Slowest relaxation of a stirred mixture of 4 species

N particles react by
2A ⇌ A + B, k = 4 forward, 2 back
2A ⇌ 2B, k = 4 forward, 1 back
A + B ⇌ 2B, k = 2 forward, 1 back
A + C ⇌ B + C, k = 2 forward, 1 back
A + D ⇌ B + D, k = 6 forward, 3 back
A + D ⇌ 2C, k = 27 forward, 6 back
B + D ⇌ 2C, k = 18 forward, 8 back
at rates k·nn′/N, or k·n(n − 1)/N for like reactants. Bound the master equation's least nonzero decay rate Δ, over all compositions, as N → ∞.

All bounds are rounded outwards (lower ones down, upper ones up). The percentage width comes from the printed bounds.

Write dp/dt = −Hp/N. Detailed balance holds at A:B:C:D = 1:2:3:2, so H is similar to a sum of positive terms hᵢⱼ, one for each pair of particles. It conserves n(C) + 2n(D). Two particles: H = [[16,−2,−2], [−8,4,−2], [−8,−2,4]] on AA,AB,BB; H = [[2,−1], [−2,1]] on AC,BC; H = [[33,−3,−12], [−6,21,−16], [−27,−18,28]] on AD,BD,CC; and H = 0 on any other pair. So a pair term has norm at most 51.296.

Upper bounds. The fractions obey a′ = −12a² − 2ac − 33ad + 3b² + bc + 3bd + 6c², b′ = 12a² + 2ac + 6ad − 3b² − bc − 21bd + 8c², c′ = 54ad + 36bd − 28c², d′ = −27ad − 18bd + 14c². Near an equilibrium, linear observables are eigenfunctions up to an error of order 1/√N, so each nonzero eigenvalue x of the linearized dynamics is at least Δ. Among the species present, its matrix is minus the Jacobian. For absent species it is instead minus the rate matrix of one such particle in that background, which counts as lost when a reaction leaves two of them. A search for equilibria with low x gave these examples. By composition A:B:C:D,
0:0:0:1 has [[33,−3,0,0], [−6,21,0,0], [0,0,0,0], [0,0,0,0]], x²(x² − 54x + 675) = 0, so Δ ≤ 27 − 3√6 ≤ 19.66.
1:2:0:0 has [[8,−4,0,0], [−8,4,0,0], [0,0,0,0], [0,0,0,21]], x²(x − 12)(x − 21) = 0, so Δ ≤ 12.
8:16:6:1 has [[237,−105,−72,216], [−210,123,−96,288], [−54,−36,336,−1008], [27,18,−168,504]]/31, x²(961x² − 37200x + 291141) = 0, so Δ ≤ 10.90.
1:2:3:2 has [[96,−21,−36,27], [−42,57,−48,36], [−108,−72,168,−126], [54,36,−84,63]]/8, x²(64x² − 3072x + 29835) = 0, so Δ ≤ (192 − 3√781)/8 ≤ 13.53.
1:2:6:8 has [[300,−42,−72,27], [−84,186,−96,36], [−432,−288,336,−126], [216,144,−168,63]]/17, x²(289x² − 15045x + 176418) = 0, so Δ ≤ 17.84.

Lower bounds. H² sums products of pair terms that coincide (≥ 0), share one particle (T) or are disjoint (R ≥ 0). If T + tR ≥ κH for n particles and some fixed t, averaging over the n-subsets of N particles gives T + tR(n − 3)/(N − 3) ≥ κH(N − 2)/(n − 2). For large N the left side is at most H², so Δ ≥ κ/(n − 2). For n = 3, κ is the least generalized eigenvalue away from the zero mode. On the classes of connected states on which H acts:
AAA,AAB,ABB,BBB: H = [[48,−4,−2,0], [−24,24,−6,−6], [−24,−12,12,−6], [0,−8,−4,12]], T = [[1584,−192,−60,36], [−1152,432,−72,−72], [−720,−144,180,−72], [288,−96,−48,108]], κ³ − 57κ² + 900κ − 4104 = 0, κ = 8.232
AAC,ABC,BBC: H = [[20,−3,−2], [−12,7,−4], [−8,−4,6]], T = [[152,−34,−4], [−136,56,−22], [−16,−22,26]], (13κ − 54)(κ − 9) = 0, κ = 54/13
AAD,ABD,ACC,BBD,BCC: H = [[82,−5,−12,−2,0], [−20,58,−16,−8,−12], [−54,−18,32,0,−2], [−8,−8,0,46,−16], [0,−27,−4,−36,30]], T = [[4338,−486,−604,−180,116], [−1944,1926,−440,−468,−212], [−2718,−495,560,324,98], [−720,−468,288,1242,−408], [1044,−477,196,−918,406]], κ = −8.902
ACD,BCD,CCC: H = [[35,−4,−36], [−8,22,−48], [−27,−18,84]], T = [[792,369,−2040], [738,630,−2664], [−1530,−999,4704]], 41κ² − 2521κ + 12591 = 0, κ = 5.483
ADD,BDD,CCD: H = [[66,−6,−12], [−12,42,−16], [−54,−36,28]], T = [[2214,−324,−348], [−648,918,−264], [−1566,−594,612]], κ² − 54κ + 675 = 0, κ = 27 − 3√6
That proves nothing.
For n = 4, t = 1, κ is the least generalized eigenvalue away from the zero mode. On the worst classes of connected states on which H acts:
AAAA,AAAB,AABB,ABBB,BBBB: H = [[96,−6,−2,0,0], [−48,60,−10,−6,0], [−48,−30,36,−12,−12], [0,−24,−16,24,−12], [0,0,−8,−6,24]], T + R = [[7872,−768,−168,60,24], [−6144,3360,−624,−276,192], [−4032,−1872,1512,−360,−360], [1920,−1104,−480,768,−384], [384,384,−240,−192,528]], κ = 18.75
AAAC,AABC,ABBC,BBBC: H = [[54,−5,−2,0], [−30,29,−8,−6], [−24,−16,16,−9], [0,−8,−6,15]], T + R = [[2232,−308,−64,48], [−1848,792,−186,−84], [−768,−372,366,−174], [384,−112,−116,210]], 259κ³ − 20499κ² + 477378κ − 3277368 = 0, κ = 12.58
AAAD,AABD,AACC,ABBD,ABCC,BBBD,BBCC: H = [[147,−7,−12,−2,0,0,0], [−42,111,−16,−12,−12,−6,0], [−81,−18,52,0,−4,0,−2], [−24,−24,0,87,−16,−15,−12], [0,−54,−16,−36,38,0,−6], [0,−8,0,−10,0,75,−16], [0,0,−8,−27,−6,−54,36]], T + R = [[17766,−1524,−1592,−348,164,72,48], [−9144,9918,−1200,−1836,−848,−828,344], [−10746,−1350,2336,576,−90,216,−116], [−4176,−3672,1024,5922,−928,−1800,−456], [4428,−3816,−360,−2088,1318,1188,32], [576,−1104,256,−1200,352,4338,−944], [1296,1548,−464,−1026,32,−3186,1092]], κ = 4.664
AACD,ABCD,ACCC,BBCD,BCCC: H = [[86,−6,−36,−2,0], [−24,61,−48,−10,−36], [−54,−18,90,0,−3], [−8,−10,0,48,−48], [0,−27,−6,−36,87]], T + R = [[6338,−229,−3996,−172,420], [−916,3578,−4032,152,−2652], [−5994,−1512,6720,396,126], [−688,152,1056,2612,−3984], [1260,−1989,252,−2988,6090]], κ = 9.929
So Δ ≥ 2.33.

Lower bounds on Δ as n grows. Knabe's version uses only the n-particle gap ε and the pair term's norm, and the other columns are κ/(n − 2):
n | largest matrix | gap ε of H ≥ | Knabe (ε − 51.296)/(n − 2) | t = 0 | t = 1 | t = 100 | seconds
3 | 5 | 10.31 | none | fails (≈ −8.9) | fails (≈ −8.9) | fails (≈ −8.9) | 0.04
4 | 7 | 21 | none | 0.186 | 2.33 | 7.92 | 0.08
5 | 9 | 33.57 | none | 3.33 | 5.98 | 9.19 | 0.09
7 | 15 | 57.2 | 1.1808 | 5.72 | 8.27 | 10.27 | 0.1
10 | 26 | 90.68 | 4.923 | 6.69 | 9.34 | 10.52 | 0.2
15 | 51 | 145.4 | 7.23 | 7.22 | 9.94 | 10.65 | 0.4
25 | 126 | 254.5 | 8.83 | 7.54 | 10.36 | 10.74 | 2

So 10.74 ≤ Δ ≤ 10.90, a width of 1.5% of the upper bound. A worst state (uncertified) at n = 25, t = 100 has mean composition 26:49:21:4%, against 26:52:19:3% for the best equilibrium above.